Two-mode Dicke model of 10 qubits

N = 10 qubits with Pauli matrices X, Y, Z couple to two untruncated modes through q = a + a†, q′ = b + b† and y = ΣXᵢ/√N. In units of a's quantum,
H = a†a + 2.25b†b + 0.125ΣZᵢ + 0.3qy + 0.6q′y.
Enclose the ground energy E over all spin sectors, and ⟨q²⟩.

Bounds are rounded outwards (lower ones down, upper ones up), and product states' energies are rounded up. Gaps come from the printed numbers.

With |A|² = A†A, a†a = |a − a†|²/4 + q²/4 − 1/2, so the commuting coordinates x = (q, q′, y) have the potential xᵀKx/4, with K = [1, 0, 0.6; 0, 2.25, 1.2; 0.6, 1.2, 0]. The qubits' splitting is Δ = 0.25. If their total spin were an oscillator (Holstein–Primakoff), the squared frequencies would be the eigenvalues of diag(1, 2.25, 0.25)(K + diag(0, 0, 0.25)), so z³ − 6.125z² + 4.54140625z + 0.94921875 = 0 and z ≈ −0.169, 1.07, 5.22. A negative root means that ⟨X⟩ = 0 is unstable at large N, so there is no estimate. A product state with ⟨X⟩ = 0.968, and each mode in its best Gaussian state, gives E ≤ −2.6562. Ritz's method on 19470 permutation-symmetric states about ⟨X⟩ = 0 gives E ≤ −2.6672, a gain of C ≈ 0.0110.

From below, subtract |A|²/4 for one operator A on each mode and each qubit, as if the ground state were a Gaussian in x.
For a: A = (a − a†) + 0.998q + 0.598y. Its commutator leaves (0.998 − 1)/2 = −0.001.
For b: A = 1.5(b − b†) − 0.001q + 1.499q′ + 0.798y. Its commutator leaves (2.2485 − 2.25)/2 = −0.00075.
For a qubit: A = −icY + 1.001(X − y/√10) + (0.05q + 0.044q′ + 0.063y)/√10. Its own X has the weight 1.001 + (0.063 − 1.001)/10 = 0.9072, so c = 0.25/0.9072 ≈ 0.27557 makes the commutator supply 0.125Z. In the sum over the group, Σ(X − y/√N)² = N − y² and its cross terms cancel, so the group costs 10(c² + 1.001²)/4 ≤ 2.6949.
Let W's rows be the linear forms in x that end each A. What is left of K is
K + diag(0, 0, 1.001²) − WᵀW = [0.001495, −0.000701, 0.000844; −0.000701, 0.001063, 0.001026; 0.000844, 0.001026, 0.003624].
That is positive semidefinite, with the nonzero pivots 0.0015, 7.3e-4, 3.9e-4, so E ≥ −0.001 − 0.00075 − 2.6949 = −2.69665.

With more digits, and with parts of W left out:
restriction | lower bound | gap/C | time
no x in the modes' A (adiabatic) | −4.282 | 147 | 9 ms
W diagonal | −4.058 | 126 | 8 ms
no q or q′ in the qubits' A | −2.693 | 2.3 | 8 ms
no y in the modes' A | −3.439 | 70 | 9 ms
no restriction | −2.6916 | 2.2 | 9 ms

Re-optimized squares give H + 0.05q² ≥ −2.5061 and H − 0.05q² ≥ −2.9536. Subtracting E ≤ −2.6672 and dividing shows 3.222 ≤ ⟨q²⟩ ≤ 5.728 in the ground state, where a's vacuum has 1.

With one thing changed, and C taken afresh in each row:
change | product state's ⟨X⟩ | its energy | oscillator estimate | E | gap/C
mode–qubit couplings × 0.25 | 0 | −1.2500000 | −1.2645800 | [−1.2644521, −1.2644451] | 4.8e-4
× 0.5 | 0 | −1.2500 | −1.3650 | [−1.3300, −1.3281] | 0.024
× 0.75 | 0.896 | −1.684 | unstable | [−1.745, −1.710] | 1.3
× 1.5 | 0.994 | −5.6944 | unstable | [−5.7105, −5.6977] | 3.9
× 2 | 0.998 | −10.0390 | unstable | [−10.0482, −10.0403] | 6.1
each N × 4 | 0.968 | −10.624 | unstable | [−10.657, −10.635] | 2.0
each N × 20 | 0.968 | −53.124 | unstable | [−53.156, −53.134] | 2.2